Two-sided bounds on the three lowest ¹D levels of Si¹²⁺

Two electrons move in continuous space around a fixed nucleus of charge 14. In atomic units,
H = p₁²/2 + p₂²/2 − 14/r₁ − 14/r₂ + 1/r₁₂.
The ¹D sector has L = 2, even parity and symmetry in the positions of 1 and 2. Its continuum starts at E∞ = −98, the 1s energy of Si¹³⁺. Enclose its lowest levels E₁ ≤ E₂ ≤ E₃, relative to the binding energies Bₖ = E∞ − Eₖ.

Bounds and the final ranges are rounded outwards (lower ends down, upper ends up). Gaps, shortfalls and percentages in the text come from the printed numbers, unless stated otherwise.

Dropping the repulsion. Removing the positive term 1/r₁₂ lowers every level and leaves the hydrogenic energies −98/n₁² − 98/n₂², of which those with both particles above 1s lie in the continuum. So E₁ ≥ −108.889 (1s3d), E₂ ≥ −104.125 (1s4d), E₃ ≥ −101.920 (1s5d) and E₄ ≥ −100.723 (1s6d). These products are symmetrized. The radial functions begin 1s ∝ exp(−14r), 3d ∝ r² exp(−(14/3)r), 4d ∝ r²(1 − (7/6)r) exp(−3.5r), 5d ∝ r²(1 − 1.87r + 0.747r²) exp(−2.8r) and 6d ∝ r²(1 − (7/3)r + (14/9)r² − 0.302r³) exp(−(7/3)r).

Bazley's projection. Part of the repulsion can be put back: summed over the lowest j of these states, Cauchy–Schwarz gives 1/r₁₂ ≥ Σ |m⟩(D⁻¹)ₘₙ⟨n| with Dₘₙ = ⟨m|r₁₂|n⟩. For 1s3d, 1s4d, 1s5d and 1s6d,
D ≈ [0.758, −0.240, −0.0937, −0.0549; −0.240, 1.50, −0.440, −0.173; −0.0937, −0.440, 2.47, −0.678; −0.0549, −0.173, −0.678, 3.64],
D⁻¹ ≈ [1.42, 0.268, 0.117, 0.0560; 0.268, 0.767, 0.166, 0.0715; 0.117, 0.166, 0.465, 0.0964; 0.0560, 0.0715, 0.0964, 0.297],
whose diagonal keeps 91%, 88%, 83% and 76% of their mean repulsions 1.56, 0.876, 0.561 and 0.389. Adding such a matrix, unrounded, to the j energies and diagonalizing gives the bounds below, for some of the j tried. States left out keep their energies, and are named in brackets where they set a bound.
j | up to | E₁ ≥ | E₂ ≥ | E₃ ≥ | E₄ ≥
1 | 1s3d | −107.570 | −104.125 (1s4d) | −101.920 (1s5d) | −100.723 (1s6d)
2 | 1s4d | −107.512 | −103.413 | −101.920 (1s5d) | −100.723 (1s6d)
3 | 1s5d | −107.494 | −103.375 | −101.473 | −100.723 (1s6d)
4 | 1s6d | −107.486 | −103.361 | −101.448 | −100.414
5 | 1s7d | −107.482 | −103.355 | −101.438 | −100.397
15 | 1s17d | −107.473 | −103.343 | −101.424 | −100.380

Temple and Lehmann. Take the bound on E₄ as ρ = −100.38. No level lies between E₃ and ρ, so (H − E₃)(H + 100.38) ≥ 0. Any ψ with ⟨H⟩ < −100.38 and variance σ² then gives E₃ ≥ ⟨H⟩ − σ²/(−100.38 − ⟨H⟩). Temple's bound uses the third Rayleigh–Ritz function, and Lehmann's the function that maximizes the right-hand side, among
ψ = [w₂²P(Ω) + w₁w₂P(Ω − 2) + w₁²P(Ω − 4)] exp(−14r₁ − 2.6r₂) + [w₂²P(Ω − 2) + w₁w₂P(Ω − 3)] exp(−11r₁ − 11r₂) + (1 ↔ 2),
where wⱼ = xⱼ + iyⱼ, and each P(n) is any polynomial of degree n in r₁, r₂, r₁₂ (absent for n < 0). For φ = w₂² exp(−14r₁ − 2.6r₂), with θᵢ the angle at particle i,
Hφ/φ ≈ −101.38 − 6.2/r₂ + 1/r₁₂,
[H, r₁₂]φ/φ ≈ −4/r₁₂ + 14 cos θ₁ + 2.6 cos θ₂ + 2w₁/(w₂r₁₂),
so a factor 1 + 0.5r₁₂ cancels φ's pole at r₁₂ = 0. The table gives the Ritz upper bound, that function's variance, the two lower bounds, and the gap from Lehmann to Ritz.
Ω | terms | Ritz | σ² | Temple | Lehmann | gap/B₃ | seconds
1 | 4 | −6.6 | 3270 | – | – | – | 0.03
2 | 12 | −101.379 | 0.0322 | −101.412 | −101.412 | 0.0098 | 0.07
3 | 29 | −101.37975 | 0.00605 | −101.3859 | −101.3850 | 0.0016 | 0.2
4 | 59 | −101.37976 | 9.62e-4 | −101.38073 | −101.38042 | 2.0e-4 | 0.4
5 | 107 | −101.379766 | 1.87e-4 | −101.37996 | −101.37988 | 3.4e-5 | 1
6 | 177 | −101.3797664 | 4.48e-5 | −101.379812 | −101.379787 | 6.1e-6 | 3
7 | 274 | −101.3797665 | 1.20e-5 | −101.379779 | −101.3797715 | 1.5e-6 | 8
Up to Ω = 1 the Ritz value exceeds −100.38, so no lower bound is given. Interval arithmetic certifies −101.3797715 ≤ E₃ ≤ −101.3797665, and the upper bound gives the scale B₃ ≈ 3.380.

A certificate of 10 terms:
ψ = (1 − 1.72r₂ + 0.62r₂² + 0.00836r₂³) w₂² exp(−14r₁ − 2.6r₂) + (−0.00237r₂ + 0.0025r₁₂) w₁w₂ exp(−14r₁ − 2.6r₂) + (−0.22r₂ − 0.207r₁ + 0.392r₁₂) w₂² exp(−11r₁ − 11r₂) + (−0.0193) w₁w₂ exp(−11r₁ − 11r₂) + (1 ↔ 2)
has ⟨H⟩ ≈ −101.37970 and σ² ≈ 0.00627. Subtracting 0.00627/0.9997 gives E₃ ≥ −101.3860, which is 0.0018 B₃ short of the upper bound. Refitting without each term in turn, with unrounded coefficients, multiplies the shortfall by 60, 36, 11, 1.1, 1.0, 1.0, 1.4, 1.5, 4.3, 1.3.

What mattered for E₃. With the space at Ω = 5 restricted in one way at a time, the unrounded bounds lie this far from the unrounded Ritz value at Ω = 7, in units of B₃:
restriction | terms | Ritz above | Lehmann below
full space | 107 | 4.4e-8 | 3.1e-5
without exp(−11r₁ − 11r₂) | 80 | 1.6e-5 | 0.0030
no r₁₂ in P | 48 | 3.1e-5 | 0.0050
even powers of r₁₂ in P | 68 | 5.7e-6 | 0.0029
P linear in r₁₂ | 78 | 1.0e-6 | 5.9e-4
P quadratic in r₁₂ | 95 | 8.7e-8 | 7.0e-5
only the factor w₂² | 76 | 7.0e-6 | 7.3e-4
exact cusps for each factor and exponential | 77 | 1.1e-4 | 0.0069

Level 2. The lower bound on E₃, rounded down, now serves as ρ = −101.38, with
ψ = [w₂²P(Ω) + w₁w₂P(Ω − 2) + w₁²P(Ω − 4)] exp(−14r₁ − 4.2r₂) + [w₂²P(Ω − 2) + w₁w₂P(Ω − 3)] exp(−11r₁ − 11r₂) + (1 ↔ 2). Its first term has Hφ/φ ≈ −106.82 − 1.4/r₂ + 1/r₁₂.
Ω | terms | Ritz | σ² | Temple | Lehmann | gap/B₂ | seconds
1 | 4 | −102.327 | 8.39 | −111.2 | −107.5 | 0.98 | 0.03
2 | 12 | −103.205 | 2.13 | −104.4 | −103.42 | 0.041 | 0.08
3 | 29 | −103.276 | 0.307 | −103.44 | −103.289 | 0.0025 | 0.2
4 | 59 | −103.28069 | 0.0157 | −103.2890 | −103.28126 | 1.1e-4 | 0.5
5 | 107 | −103.280836 | 6.17e-4 | −103.28117 | −103.280892 | 1.1e-5 | 1
6 | 177 | −103.280839 | 5.62e-5 | −103.280869 | −103.280851 | 2.3e-6 | 3
7 | 274 | −103.28083944 | 1.344e-5 | −103.2808466 | −103.2808423 | 5.4e-7 | 8
At Ω = 2, by the unrounded values, Lehmann gives up about 0.050 in ⟨H⟩ to cut σ² from 2.13 to 0.454. So −103.2808423 ≤ E₂ ≤ −103.28083944, and the upper bound gives the scale B₂ ≈ 5.281.

A certificate of 9 terms:
ψ = (1 − 0.42r₂ + 0.061r₂r₁₂ − 0.031r₁₂² − 0.84r₂³) w₂² exp(−14r₁ − 4.2r₂) + (−0.07 − 0.21r₂ + 0.36r₁₂) w₂² exp(−11r₁ − 11r₂) + (−0.019) w₁w₂ exp(−11r₁ − 11r₂) + (1 ↔ 2)
has ⟨H⟩ ≈ −103.2599 and σ² ≈ 0.0601. Subtracting 0.0601/1.8799 gives E₂ ≥ −103.292, which is 0.0021 B₂ short of the upper bound. Refitted without each term in turn, the shortfall grows by factors of 80, 5.9, 1.1, 1.1, 170, 1.6, 1.3, 3.0, 1.2.

Uncertified moments of three trial functions for E₂, where a cusp is the mean logarithmic slope of ψ at contact:
function | Ritz, Ω = 2 | Lehmann, Ω = 2 | Ritz, Ω = 7
⟨r₁⟩ = ⟨r₂⟩ | 0.7865 | 0.7445 | 0.8614
⟨r₁₂⟩ | 1.471 | 1.387 | 1.620
⟨1/r₁₂⟩ | 0.8872 | 0.9767 | 0.8123
cusp in r₁ (Kato's value: −14) | −14.04 | −14.00 | −14.00

Level 1. The lower bound on E₂, rounded down, now serves as ρ = −103.29, with
ψ = [w₂²P(Ω) + w₁w₂P(Ω − 2) + w₁²P(Ω − 4)] exp(−14r₁ − 5.6r₂) + [w₂²P(Ω − 2) + w₁w₂P(Ω − 3)] exp(−11r₁ − 11r₂) + (1 ↔ 2). Its first term has Hφ/φ ≈ −113.68 + 2.8/r₂ + 1/r₁₂.
Ω | terms | Ritz | σ² | Temple | Lehmann | gap/B₁ | seconds
0 | 1 | −106.5 | 10.5 | −109.8 | −109.8 | 0.35 | 0.02
1 | 4 | −107.32 | 1.21 | −107.63 | −107.47 | 0.016 | 0.03
2 | 12 | −107.385 | 0.197 | −107.434 | −107.399 | 0.0015 | 0.09
3 | 29 | −107.3881 | 0.01314 | −107.3914 | −107.3896 | 1.6e-4 | 0.2
4 | 59 | −107.38819 | 0.00115 | −107.38848 | −107.38836 | 1.8e-5 | 0.6
5 | 107 | −107.3881987 | 2.13e-4 | −107.388251 | −107.388224 | 2.7e-6 | 1
6 | 177 | −107.3881988 | 5.32e-5 | −107.388212 | −107.3882044 | 6.0e-7 | 3
7 | 274 | −107.38819888 | 1.57e-5 | −107.3882028 | −107.3882004 | 1.6e-7 | 9
So −107.3882004 ≤ E₁ ≤ −107.38819888, and the upper bound gives the scale B₁ ≈ 9.388.

A certificate of 8 terms:
ψ = (1 + 2.2r₂ − 0.31r₁r₂ + 0.29r₁r₁₂ + 1.1r₂³) w₂² exp(−14r₁ − 5.6r₂) + (0.19 − 0.83r₁ + 0.42r₁₂) w₂² exp(−11r₁ − 11r₂) + (1 ↔ 2)
has ⟨H⟩ ≈ −107.38780 and σ² ≈ 0.0262. Subtracting 0.0262/4.0978 gives E₁ ≥ −107.3942, which is 6.4e-4 B₁ short of the upper bound. Refitted without each term in turn, the shortfall grows by factors of 35, 22, 1.5, 1.5, 5.2, 1.6, 2.3, 2.7.

Where the slack in E₁ is. By quadrature, each range of the larger distance holds these shares of the Ritz function's probability and variance:
max(r₁, r₂) | probability at Ω = 5 | σ² at Ω = 2 | σ² at Ω = 5
below 0.04 | < 0.1% | < 0.1% | 0.1%
0.04 to 0.2 | 0.2% | 22.6% | 61.1%
0.2 to 0.8 | 53.8% | 51.8% | 37.0%
0.8 to 2 | 45.8% | 24.7% | 1.6%
above 2 | 0.2% | 0.9% | 0.2%

Larger spaces. Extra terms can go into a higher degree, or into tighter exponentials. With each ρ unchanged:
level | added to ψ | Ω | terms | Ritz | Lehmann | gap/Bₖ | seconds
E₁ | none | 8 | 402 | −107.38819888 | −107.38819937 | 5.2e-8 | 20
E₁ | [w₂²P(Ω − 3) + w₁w₂P(Ω − 4)] exp(−33r₁ − 33r₂) | 8 | 480 | −107.388198889 | −107.388198968 | 8.4e-9 | 40
E₁ | [w₂²P(Ω − 3) + w₁w₂P(Ω − 4)] exp(−33r₁ − 33r₂) + [w₂²P(Ω − 4) + w₁w₂P(Ω − 5)] exp(−99r₁ − 99r₂) | 9 | 762 | −107.3881988893 | −107.3881988992 | 1.1e-9 | 100
E₂ | none | 8 | 402 | −103.28083944 | −103.28084032 | 1.7e-7 | 10
E₂ | [w₂²P(Ω − 3) + w₁w₂P(Ω − 4)] exp(−33r₁ − 33r₂) | 8 | 480 | −103.28083944 | −103.28083959 | 2.8e-8 | 20
E₂ | [w₂²P(Ω − 3) + w₁w₂P(Ω − 4)] exp(−33r₁ − 33r₂) + [w₂²P(Ω − 4) + w₁w₂P(Ω − 5)] exp(−99r₁ − 99r₂) | 9 | 762 | −103.280839445 | −103.280839463 | 3.4e-9 | 70
E₃ | none | 8 | 402 | −101.3797665 | −101.3797681 | 4.7e-7 | 20
E₃ | [w₂²P(Ω − 3) + w₁w₂P(Ω − 4)] exp(−33r₁ − 33r₂) | 8 | 480 | −101.37976650 | −101.37976677 | 8.0e-8 | 30
E₃ | [w₂²P(Ω − 3) + w₁w₂P(Ω − 4)] exp(−33r₁ − 33r₂) + [w₂²P(Ω − 4) + w₁w₂P(Ω − 5)] exp(−99r₁ − 99r₂) | 9 | 762 | −101.379766507 | −101.379766540 | 9.8e-9 | 100
Each level's first gap divided by its second is 6.2 for E₁, 6.1 for E₂ and 5.9 for E₃. The best bounds are −107.3881988992 ≤ E₁ ≤ −107.3881988893, −103.280839463 ≤ E₂ ≤ −103.280839445 and −101.379766540 ≤ E₃ ≤ −101.379766507.

Bazley's slack. At j = 15, with an eigenvector of about 0.997 1s3d − 0.068 1s4d − 0.021 1s5d − 0.010 1s6d + …, the bound E₁ ≥ −107.473 falls short of the best upper bound by 0.0090 B₁. By the unrounded bounds, adding the single state 2p² recovers 4.8% of the shortfall, 2s3d 0.16%, 2p3p 0.38%, 3s3d 0.022%, 3p² 0.29% and 3d² 0.0034%. These gains needn't add, and these states together recover 5.2%.

What follows. Far out, the outer electron feels −13/r, so B = 84.5/ν² defines an effective quantum number ν. One unit of energy is about 27.211 eV, and the approximate values come from the lower ends. The last 3 columns show how far each lower bound falls short of the best upper one, divided by that level's scale.
k | Bₖ | ≈ Bₖ in eV | ν | no repulsion | Bazley | Lehmann
1 | 9.3881988893 to 9.3881988992 | 255 | 3.00011 to 3.00012 | 0.16 | 0.0090 | 1.1e-9
2 | 5.280839445 to 5.280839463 | 144 | 4.00015 to 4.00016 | 0.16 | 0.012 | 3.4e-9
3 | 3.379766507 to 3.379766540 | 92.0 | 5.00017 to 5.00018 | 0.16 | 0.013 | 9.8e-9
A separate calculation by the same method puts the ¹S ground state between −187.4070499987 and −187.4070499986, so in this nonrelativistic model E₁ lies 80.0188510994 to 80.0188511094 above it, or about 2177 eV.